A one-dimensional cluster ABC with contact forces

The real line holds one particle A of mass 1, one particle B of mass 2 and one particle C of mass 5. H = Σpᵢ²/2mᵢ + Σgᵢⱼδ(xᵢ − xⱼ) over three pairs (ħ = 1), where g(AB) = 1, g(AC) = −2 and g(BC) = −2. Is ABC stable, and where is the bottom E of its spectrum?

Decimal bounds, including those on the margin of stability, are rounded outwards (lower ones down, upper ones up). Percentages come from the printed bounds.

A pair of reduced mass μ has the cusp exp(−κ|x|), with κ = −μg: κ(AB) = −1 × 2/3 = −2/3, κ(AC) = 2 × 5/6 = 5/3 and κ(BC) = 2 × 10/7 = 20/7. So AC is bound at −½ × 5/3 × 2 = −5/3 and BC is bound at −½ × 20/7 × 2 = −20/7.

Hall–Post: the internal kinetic energy is the sum of the pairs' relative ones with weights (mᵢ + mⱼ)/8, and each weight divides that pair's energy. Dropping the AB repulsion leaves E ≥ −(5/3)/(3/4) − (20/7)/(7/8) = −2420/441 ≥ −5.4876.

Barta: E is at least the least Hψ/ψ of any positive ψ. The product ψ of the three cusps cancels every δ, and decays in each gap at the rate a = Σκ of the pairs spanning it. With vᵢ = −∂ᵢ ln ψ/mᵢ, the three orderings up to reflection have
ordering | a | v | Hψ/ψ = −Σ½mv² | probability
ABC | 1, 95/21 | −1, −37/21, 19/21 | −1/2 − 1369/441 − 1805/882 = −356/63 | 23/81
ACB | 1, 46/21 | −1, −5/21, 23/21 | −1/2 − 125/882 − 529/441 = −116/63 | 95/162
BAC | 46/21, 95/21 | −23/21, −7/3, 19/21 | −529/441 − 49/18 − 1805/882 = −376/63 | 7/54
The least value, in BAC, proves E ≥ −376/63 ≥ −5.9683. The probabilities go as 1/Πa, and averaging gives E ≤ −5882/1701 ≤ −3.4579.

The v need not be a gradient. Squaring ∂ᵢ + mᵢvᵢ proves E ≥ −max Σ½mv² whenever the separation speeds of two neighbours, before and after their exchange, add up to at least −2g: −2 for AB, 4 for AC and 4 for BC. The optimum rounds to this, with v reversed and negated in mirror images.
ordering | v | Σ½mv²
ABC | −0.78, −1.45, 0.74 | 3.7757
ACB | −1.57, −0.29, 1.52 | 3.7531
BAC | −0.7, −2.03, 0.69 | 3.7407
In ACB, for instance, AC has 1.28 + 2.72 = 4 with CAB and CB has 1.81 + 2.19 = 4 with ABC. Hence E ≥ −3.7757.

For an upper bound, let the rate in a gap depend freely on the two groups that it separates: a = 1.2 for A–BC, 2.6 for B–AC and 4.2 for C–AB.
ordering | probability | v | Σ½mv² | contacts Σga
ABC | 0.3250 | −1.2, −1.5, 0.84 | 4.734 | 1.2 − 8.4 = −7.2
ACB | 0.5250 | −1.2, −0.28, 1.3 | 2.606 | −2.4 − 5.2 = −7.6
BAC | 0.1500 | −1.3, −1.6, 0.84 | 4.734 | 2.6 − 8.4 = −5.8
The unrounded entries give E ≤ −3.5832, and sums of 3, 8 and 24 such functions give −3.6108, −3.6379 and −3.6434 (0.70 s).

Against E ≤ −3.6434, relative gaps are 51% for Hall–Post, 64% for Barta and 3.2% for the unrounded v, whose bound is −3.7588 (9 ms). Dropping the AB repulsion lowers that to −4.576. Uncertified, the optimum's multipliers (and the trial state) give probability 0.438 (0.495) to ACB, 0.362 (0.343) to ABC and 0.200 (0.162) to BAC, while ⟨δ⟩ is 0.56 (0.72) for AB, 1.38 (1.31) for AC and 2.66 (2.69) for BC.

Thresholds are −20/7 for A + BC, −5/3 for B + AC and 0 for C + AB. So ABC is stable, by at least 0.7862 and at most 0.9017, against A + BC.